A moment hierarchy for Fe₈ as a butterfly with four outer sites

All 8 sites are Fe³⁺ (s = 5/2). H = Σ J Sᵢ·Sⱼ over 13 bonds (model values, cm⁻¹):
J = 120 on 1–3, 1–4, 2–3, 2–4
J = 100 on 1–2
J = 35 on 3–5, 3–7, 4–6, 4–8
J = 15 on 1–5, 1–6, 2–7, 2–8
It has 1,679,616 states and 4 site symmetries. Enclose its ground-state energy E₀.

Bounds are rounded outwards (lower ones down, upper ones up). Gaps and percentages come from the printed bounds.

Luttinger–Tisza. As a matrix, J + diag(μ) ⪰ 0 for μ = 122 on {1,2}, 297 on {3,4} and 22 on {5,6,7,8}. Then H + ½Σ μSᵢ² is a sum of squares, and E₀ ≥ −½Σ μ s(s+1) = −½(2×122×8.75 + 2×297×8.75 + 4×22×8.75) ≥ −4051.3. With s² instead, unentangled states have ⟨H⟩ ≥ −2893.8.

Or split H into solvable pieces and their symmetry images, and add up the minima. S(A) sums the spins on the sites A:
  20 S₃·S(1,2,5,7) ≥ −20×(5/2)×(10 + 1) = −550; likewise S₄·S(1,2,6,8)
  35 S(1,2)·S(3,4) ≥ −35×5×(5 + 1) = −1050
  25 S(1,2,3)² ≥ 25×(1/2)×(3/2) = 18.75; likewise S(1,2,4)²
  7.5 S(1,3,5)² ≥ 7.5×(1/2)×(3/2) = 5.625; likewise S(1,4,6)², S(2,3,7)² and S(2,4,8)²
Pairs in several pieces get their full J: 2×50 = 100 on 1–2; 50 + 35 + 20 + 15 = 120 on 1–3; 20 + 15 = 35 on 3–5 (and pairs equivalent by symmetry). Subtract the squares' s(s+1) terms, 240×8.75 = 2100. So E₀ ≥ −2×550 − 1050 + 2×18.75 + 4×5.625 − 2100 = −4190. Luttinger–Tisza's optimum would make 20 S₃·S(1,2,5,7) ≈ −675, below its minimum.

From above, couple spins of sizes a and b to c (a ⊗ b → c), step by step. In a coupled state Sᵢ acts as gᵢS(A) (projection theorem), with g = 1 at first. Joining A to B adds the energy K times the product S(A)·S(B), where K = Σ J gᵢgⱼ over the bonds between them:
  Align S(2,7,8) to 15/2: g = 1/3, inner bonds 2×15×6.25 = 187.5.
  Align S(3,4) to 5: g = 1/2.
  Align S(5,6) to 5: g = 1/2.
  S₁ with S(3,4), 5/2 ⊗ 5 → 5/2: product (8.75 − 8.75 − 30)/2 = −15, K = 2×120×(1/2) = 120, energy −1800; g scales by (8.75 − 15)/8.75 = −5/7 and 12/7.
  S(1,3,4) with S(2,7,8), 5/2 ⊗ 15/2 → 5: product (30 − 8.75 − 63.75)/2 = −21.25, K = 100×(−5/7)×(1/3) + 2×120×(1/3)×(6/7) + 2×35×(1/3)×(6/7) = 1360/21, energy −28900/21; g scales by (8.75 − 21.25)/30 = −5/12 and 17/12.
  S(1,2,3,4,7,8) with S(5,6), 5 ⊗ 5 → 10: product (110 − 30 − 30)/2 = 25, K = 2×15×(25/84)×(1/2) + 2×35×(−5/14)×(1/2) = −225/28, energy −5625/28.
So E₀ ≤ 187.5 − 1800 − 28900/21 − 5625/28 = −38275/12, with S = 10.

Matrix-product states of spin 10 keeping 10, 30 and 82 multiplets (2 s) certify E₀ ≤ −3339.4, −3341.64 and −3341.64. From below, minimize ⟨H⟩ over moments that obey ⟨O†O⟩ ≥ 0 for O in a growing span of operators, and two commutator conditions that any ground state meets. Quadratics are Sᵢ·Sⱼ, Sᵢ×Sⱼ and the symmetric traceless tensors SᵢᵃSⱼᵇ (also with i = j). Gaps are relative to the best trial energy, −3341.64:
  the identity and the 8 spins, which is Luttinger–Tisza with the best μ (10 moments, <0.1 s): E₀ ≥ −4030.2, gap 21%
  + quadratics on the 13 bonds (81 moments, 0.1 s): E₀ ≥ −3399.0, gap 1.7%
  + quadratics on 26 pairs within distance 2 (128 moments, 0.2 s): E₀ ≥ −3356.6, gap 0.45%
  + quadratics on all 28 pairs (128 moments, 0.3 s): E₀ ≥ −3356.3, gap 0.44%
  + ⟨[H, Sᵢ·Sⱼ×Sₖ]⟩ = 0 (128 moments, 0.2 s): E₀ ≥ −3355.7, gap 0.42%
  + ⟨[O†, [H, O]]⟩ ≥ 0 (128 moments, 0.7 s): E₀ ≥ −3354.3, gap 0.38%
  + Sᵢ(Sⱼ·Sₖ) and Sᵢ·Sⱼ×Sₖ on connected sites (645 moments, 2 s): E₀ ≥ −3342.02, gap 0.011%
So −417.753 ≤ E₀/8 ≤ −417.705. Entanglement gains at least −2893.8 + 3341.64 = 447.84 cm⁻¹, and the enclosure's width, 0.38, is 0.085% of that.

The quadratics gain 673.9 in reaching −3356.3. That bound falls to −3422.6 (10% of the gain lost) without Sᵢ·Sⱼ, falls to −3844.2 (72% of the gain lost) without Sᵢ×Sⱼ and barely changes without the tensors.

Uncertified mean ⟨Sᵢ·Sⱼ⟩ in the last relaxation (trial state in brackets), for 24 of the 28 pairs:
  distance 1: 6.10 (6.25) on 1–2, −7.21 (−7.25) on 4 pairs like 1–3, 5.40 (5.50) on 4 pairs like 1–5, −5.81 (−5.82) on 4 pairs like 3–5
  distance 2: 5.49 (5.50) on 4 pairs like 1–7, 6.15 (6.16) on 3–4, −5.34 (−5.36) on 4 pairs like 3–6
  distance 3: 6.14 (6.20) on 2 pairs like 5–8
The pieces' gap of 25% arises as the trial state's unrounded correlations give 20 S₃·S(1,2,5,7) ≈ −523 against −550, 35 S(1,2)·S(3,4) ≈ −1015 against −1050, 25 S(1,2,3)² ≈ 243 against 18.75 and 7.5 S(1,3,5)² ≈ 83 against 5.625.

With ⟨H⟩ at most the trial energy, quadratics and commutators certify that in any ground state ⟨Sᵢ·Sⱼ⟩ on 1–2 is in [2.85, 6.25], out of [−8.75, 6.25]. Likewise 75.9 ≤ S(S+1) ≤ 110.4, so the total spin is between 9 and 10.